At which order in the interaction does each density-matrix bound fail? Cis-hex-3-ene-1,5-diyne (C₆H₄), (6e, 6o)

The model geometry is planar C2v, with these bond lengths in Å: C1–C2, C5–C6 1.20; C2–C3, C4–C5 1.41; C3–C4 1.33; C1–H1, C6–H4 1.05; C3–H2, C4–H3 1.09. Angles: C2–C1–H1 180°, C1–C2–C3 180°, C4–C5–C6 180°, C5–C6–H4 180°, H2–C3–C4 121°, C2–C3–C4 124°. Dihedral: C2–C3–C4–C5 0°. H is the Coulomb Hamiltonian of 6 electrons in the 6 active orbitals of a ¹A₁ CASSCF/cc-pVDZ solution, with 17 inner orbitals (9 a₁, 8 b₂) kept full. The orbitals listed are the canonical Hartree–Fock orbitals of this H. This finite model is defined by its integrals in double precision, and its lower bounds say nothing about the continuum.

Orbitals (C2v labels; main atomic weights):
1 (b₁): π(C–C); C3/C4 2p 53%, C2/C5 2p 33%
2 (a₂): π(C1–C2, C5–C6); C2/C5 2p 52%, C1/C6 2p 44%
3 (b₁): mixed π; C3/C4 2p 42%, C1/C6 2p 41%
4 (a₂): π*(C3–C4); C3/C4 2p 58%, C1/C6 2p 33%
5 (b₁): π*(C1–C2, C5–C6); C2/C5 2p 51%, C1/C6 2p 45%
6 (a₂): π*(C–C); C2/C5 2p 39%, C3/C4 2p 37%

The determinant Φ with occupations |222000⟩ lies at −229.3976 hartree. E is H's lowest singlet eigenvalue, in millihartree (mEh) from there, and −E will be called the correlation energy. Now let F be Φ's Fock operator and H(λ) = F + λ(H − F), with integrals again in double precision. E(λ) is its lowest singlet eigenvalue minus ⟨Φ|H(λ)|Φ⟩. How do the lower bounds on E(λ)/λ² depend on λ?

Energy bounds are rounded outwards (lower ones down, upper ones up). The gaps and percentages that follow come from the printed numbers, and are rounded up where marked ≤.

⟨H⟩ is linear in the one- and two-electron density matrices (the moments), so its minimum under conditions that every state obeys is a lower bound, here certified in interval arithmetic. The minimizing moments are called the optimum. With annihilators a, occupations n = a†a and their total N, ⟨B†B⟩ ≥ 0 for any linear combination B of monomials aa (D), a†a† (Q) or a†a (G). For aaa (T1) or a†aa (T2), the three-electron terms cancel in ⟨B†B + BB†⟩ ≥ 0. The moments are spin-invariant, and obey the sum rules ⟨X(N − 6)⟩ = ⟨XS_z⟩ = 0 for X = 1 or a†a.

The orbital energies are −497, −418, −326, 128, 338, 444 mEh. As λ → 0, E/λ² tends to the MP2 energy. In it, moving electrons i,j → a,b gives −c(x² + y² − xy)/Δ, with the repulsion integrals x = (i,a|j,b) and y = (i,b|j,a), the rise Δ in orbital energies, and c = 1, 2 or 4 orderings of the indices. The largest terms are:
1,3 → 4,6: (1,4|3,6) = −52 and (1,6|3,4) = −34, so −4×(52² + 34² − 52×34)/1395 = −6.0
2,3 → 4,5: (2,4|3,5) = 45 and (2,5|3,4) = 21, so −4×(45² + 21² − 45×21)/1210 = −5.0
3,3 → 4,4: (3,4|3,4) = 62, so −62²/908 = −4.2
2,3 → 5,6: (2,5|3,6) = −40 and (2,6|3,5) = −33, so −4×(40² + 33² − 40×33)/1526 = −3.6
1,1 → 4,4: (1,4|1,4) = 64, so −64²/1250 = −3.3
1,2 → 5,6: (1,5|2,6) = −38 and (1,6|2,5) = −31, so −4×(38² + 31² − 38×31)/1697 = −2.9
2,2 → 5,5: (2,5|2,5) = 61, so −61²/1512 = −2.5
From unrounded integrals, all terms add up to −41.84 (uncertified).

Bounds on E/λ², from above by the numerically exact full-CI state Ψ, with each gap as a share of that correlation energy. Pauli caps each spin orbital at one electron, and – was not solved. At λ = 2, the lowest state is no longer one that resembles Φ.
λ | weight of Φ | upper | D+Pauli | DQ | DG | DQG | DQG+T1 | DQG+T1+T2
1/32 | 0.99997 | −42.4303 | −26290 (61860%) | −118.9 (180%) | −45.13 (6.4%) | −44.82 (5.6%) | −42.6110 (0.43%) | –
1/16 | 0.99987 | −43.0330 | −13346 (30913%) | −119.0 (177%) | −45.77 (6.4%) | −45.46 (5.6%) | −43.2125 (0.42%) | –
1/8 | 0.9994 | −44.2926 | −6867 (15404%) | −119.3 (169%) | −47.11 (6.4%) | −46.80 (5.7%) | −44.4721 (0.41%) | −44.2928 (≤ 0.00046%)
1/4 | 0.9975 | −47.0537 | −3618 (7589%) | −120.0 (155%) | −50.06 (6.4%) | −49.73 (5.7%) | −47.2438 (0.40%) | −47.0544 (0.0015%)
1/2 | 0.9867 | −53.7866 | −1986 (3592%) | −121.6 (126%) | −57.26 (6.5%) | −56.86 (5.7%) | −54.052 (0.49%) | −53.7916 (0.0093%)
1 | 0.897 | −75.3183 | −1171 (1455%) | −302 (301%) | −80.20 (6.5%) | −79.37 (5.4%) | −75.877 (0.74%) | −75.3593 (0.054%)
2 | 0.006 | −196.3833 | −756 (285%) | −689 (251%) | −199.20 (1.4%) | −198.86 (1.3%) | −196.953 (0.29%) | −196.4731 (0.046%)
−1/2 | 0.9947 | −34.3203 | −2194 (6293%) | −130.6 (281%) | −36.59 (6.6%) | −36.259 (5.6%) | −34.578 (0.75%) | −34.3217 (0.0041%)
−1 | 0.985 | −29.1496 | −1278 (4284%) | −193.0 (562%) | −31.36 (7.6%) | −30.941 (6.1%) | −29.531 (1.3%) | −29.1572 (0.026%)
seconds at λ = 1 | – | – | 0.04 | 0.04 | 0.07 | 0.1 | 0.2 | 0.8

If a gap in E goes as λᵖ, then doubling λ multiplies the gap in E/λ² by 2ᵖ⁻².
conditions | λ | p
D+Pauli | 1/32 to 1/16 | 2 + log₂(13302.967/26247.5697) = 1.0
DQ | 1/32 to 1/16 | 2 + log₂(75.967/76.4697) = 2.0
DG | 1/32 to 1/16 | 2 + log₂(2.737/2.6997) = 2.0
DQG | 1/32 to 1/16 | 2 + log₂(2.427/2.3897) = 2.0
DQG+T1 | 1/32 to 1/16 | 2 + log₂(0.1795/0.1807) = 2.0
DQG+T1+T2 | 1/2 to 1 | 2 + log₂(0.0410/0.0050) = 5.0
To judge by these couplings: D+Pauli fails already at first order; DQ, DG, DQG and DQG+T1 get the second-order (MP2) term wrong; DQG+T1+T2 has an error that falls much faster than λ².

An eigenvalue is the least value of a condition's mean square over B with coefficients of norm 1. These are uncertified, like the moments below (– if above −10⁻⁵).
λ | 1/8 | 1/4 | 1/2 | 1 | 2 | −1/2 | −1
G at the DQ optimum | −0.0032 | −0.013 | −0.053 | −2.0 | −2.0 | −0.086 | −0.53
T1 at the DQG optimum | −0.00005 | −0.00023 | −0.0011 | −0.0069 | −0.094 | −0.00047 | −0.0014
T2 at the DQG optimum | −0.00009 | −0.00041 | −0.0020 | −0.012 | −0.13 | −0.00086 | −0.0022

At λ = 1/4, the DQ optimum violates G, for example on orbitals 1 [π(C–C)] and 3 [mixed π]. Take B₁ = a†₁↑a₃↓ and B₂ = a†₃↑a₁↓.
rounded mean of | Ψ | DQ
B₁†B₁ = (1−n₁↑)n₃↓ = n₃↓ − n₁↑n₃↓ | 0.0004 | −0.0001
B₂†B₂ = n₁↓(1−n₃↑) = n₁↓ − n₁↓n₃↑ | 0.0009 | −0.0001
B₁†B₂ = a†₃↓a₁↑a†₃↑a₁↓ = −a†₃↑a†₃↓a₁↓a₁↑ | −0.0004 | −0.0016
The last column's −0.0001 for B₁ is already impossible, and the cross term makes it worse. For B = B₁ + B₂, ⟨B†B⟩ = −0.0001 − 0.0001 − 2×0.0016 = −0.0034, against 0.0005 in Ψ.

At λ = 1/4, the DQG optimum violates T1, for example on orbitals 1 [π(C–C)], 3 [mixed π], 4 [π*(C3–C4)], 5 [π*(C1–C2, C5–C6)] and 6 [π*(C–C)]. Take B₁ = a₆↑a₅↑a₃↑ and B₂ = a₅↑a₄↑a₁↑ (braces are anticommutators).
rounded mean of | Ψ | DQG
{B₁†, B₁} = n₃↑n₅↑n₆↑ + (1−n₃↑)(1−n₅↑)(1−n₆↑) = 1 − n₃↑ − n₅↑ − n₆↑ + n₃↑n₅↑ + n₃↑n₆↑ + n₅↑n₆↑ | 0.00054 | 0.00047
{B₂†, B₂} = n₁↑n₄↑n₅↑ + (1−n₁↑)(1−n₄↑)(1−n₅↑) | 0.00015 | 0.00006
{B₁†, B₂} = −[n₅↑ + (1−n₅↑)]a†₃↑a†₆↑a₄↑a₁↑ = −a†₃↑a†₆↑a₄↑a₁↑ | −0.00024 | −0.00024
In the last column the cross term's size exceeds the Cauchy–Schwarz limit √(0.00047×0.00006) = 0.00017. For B = B₁ + 2B₂, ⟨B†B + BB†⟩ = 0.00047 + 4×0.00006 − 4×0.00024 = −0.00025, against 0.00018 in Ψ.

At λ = 1/4, the DQG optimum violates T2, for example on orbitals 1 [π(C–C)], 3 [mixed π], 5 [π*(C1–C2, C5–C6)] and 6 [π*(C–C)]. Take B₁ = a†₅↓a₅↑a₃↑, B₂ = a†₆↓a₆↑a₃↑ and B₃ = a†₁↓a₃↑a₁↑.
rounded mean of | Ψ | DQG
{B₁†, B₁} = n₃↑n₅↑(1−n₅↓) + (1−n₃↑)(1−n₅↑)n₅↓ = n₅↓ + n₃↑n₅↑ − n₃↑n₅↓ − n₅↑n₅↓ | 0.000296 | 0.000270
{B₂†, B₂} = n₃↑n₆↑(1−n₆↓) + (1−n₃↑)(1−n₆↑)n₆↓ | 0.000288 | 0.000149
{B₃†, B₃} = n₁↑(1−n₁↓)n₃↑ + (1−n₁↑)n₁↓(1−n₃↑) | 0.000158 | 0.000091
{B₁†, B₂} = [n₃↑ + (1−n₃↑)]a†₅↑a†₆↓a₆↑a₅↓ = a†₅↑a†₆↓a₆↑a₅↓ | −0.000152 | −0.000188
{B₁†, B₃} = −[n₃↑ + (1−n₃↑)]a†₁↓a†₅↑a₅↓a₁↑ = −a†₁↓a†₅↑a₅↓a₁↑ | −0.000005 | −0.000027
{B₂†, B₃} = −[n₃↑ + (1−n₃↑)]a†₁↓a†₆↑a₆↓a₁↑ = −a†₁↓a†₆↑a₆↓a₁↑ | −0.000063 | −0.000124
For B = B₁ + B₂ + B₃, the last column gives ⟨B†B + BB†⟩ = 0.000270 + 0.000149 + 0.000091 − 2×0.000188 − 2×0.000027 − 2×0.000124 = −0.000168, against 0.000302 in Ψ.

At λ = 2, the DQ optimum violates G, for example on orbitals 3 [mixed π] and 4 [π*(C3–C4)]. Take B₁ = a†₃↑a₄↑ and B₂ = a†₄↓a₃↓.
rounded mean of | Ψ | DQ
B₁†B₁ = (1−n₃↑)n₄↑ = n₄↑ − n₃↑n₄↑ | 0.423 | −0.059
B₂†B₂ = n₃↓(1−n₄↓) = n₃↓ − n₃↓n₄↓ | 0.173 | −0.059
B₁†B₂ = a†₄↑a₃↑a†₄↓a₃↓ = a†₄↑a†₄↓a₃↓a₃↑ | −0.060 | −0.955
The last column's −0.059 for B₁ is already impossible, and the cross term makes it worse. For B = B₁ + B₂, ⟨B†B⟩ = −0.059 − 0.059 − 2×0.955 = −2.028, against 0.476 in Ψ.

At λ = −1, the DG optimum violates Q, for example on orbitals 1 [π(C–C)], 2 [π(C1–C2, C5–C6)], 5 [π*(C1–C2, C5–C6)] and 6 [π*(C–C)]. Take B₁ = a†₅↑a†₆↓, B₂ = a†₅↓a†₆↑, B₃ = a†₁↑a†₂↓ and B₄ = a†₁↓a†₂↑.
rounded mean of | Ψ | DG
B₁†B₁ = (1−n₅↑)(1−n₆↓) = 1 − n₅↑ − n₆↓ + n₅↑n₆↓ | 0.9930 | 0.9931
B₂†B₂ = (1−n₅↓)(1−n₆↑) = 1 − n₅↓ − n₆↑ + n₅↓n₆↑ | 0.9930 | 0.9931
B₃†B₃ = (1−n₁↑)(1−n₂↓) = 1 − n₁↑ − n₂↓ + n₁↑n₂↓ | 0.0008 | 0.0010
B₄†B₄ = (1−n₁↓)(1−n₂↑) = 1 − n₁↓ − n₂↑ + n₁↓n₂↑ | 0.0008 | 0.0010
B₁†B₂ = a₆↓a₅↑a†₅↓a†₆↑ = a†₅↓a†₆↑a₆↓a₅↑ | −0.0009 | −0.0011
B₁†B₃ = a₆↓a₅↑a†₁↑a†₂↓ = a†₁↑a†₂↓a₆↓a₅↑ | −0.0151 | −0.0229
B₁†B₄ = a₆↓a₅↑a†₁↓a†₂↑ = a†₁↓a†₂↑a₆↓a₅↑ | 0.0120 | 0.0203
B₂†B₃ = a₆↑a₅↓a†₁↑a†₂↓ = a†₁↑a†₂↓a₆↑a₅↓ | 0.0120 | 0.0203
B₂†B₄ = a₆↑a₅↓a†₁↓a†₂↑ = a†₁↓a†₂↑a₆↑a₅↓ | −0.0151 | −0.0229
B₃†B₄ = a₂↓a₁↑a†₁↓a†₂↑ = a†₁↓a†₂↑a₂↓a₁↑ | −0.0007 | 0.0002
For B = B₁ − B₂ + 16B₃ − 16B₄, the last column gives ⟨B†B⟩ = 0.9931 + 0.9931 + 256×0.0010 + 256×0.0010 + 2×0.0011 − 32×0.0229 − 32×0.0203 − 32×0.0203 − 32×0.0229 − 512×0.0002 = −0.3668, against 1.0214 in Ψ.

The DQ gap is 46 times the DG gap with repulsion (λ = 1), and 74 times it with attraction (λ = −1).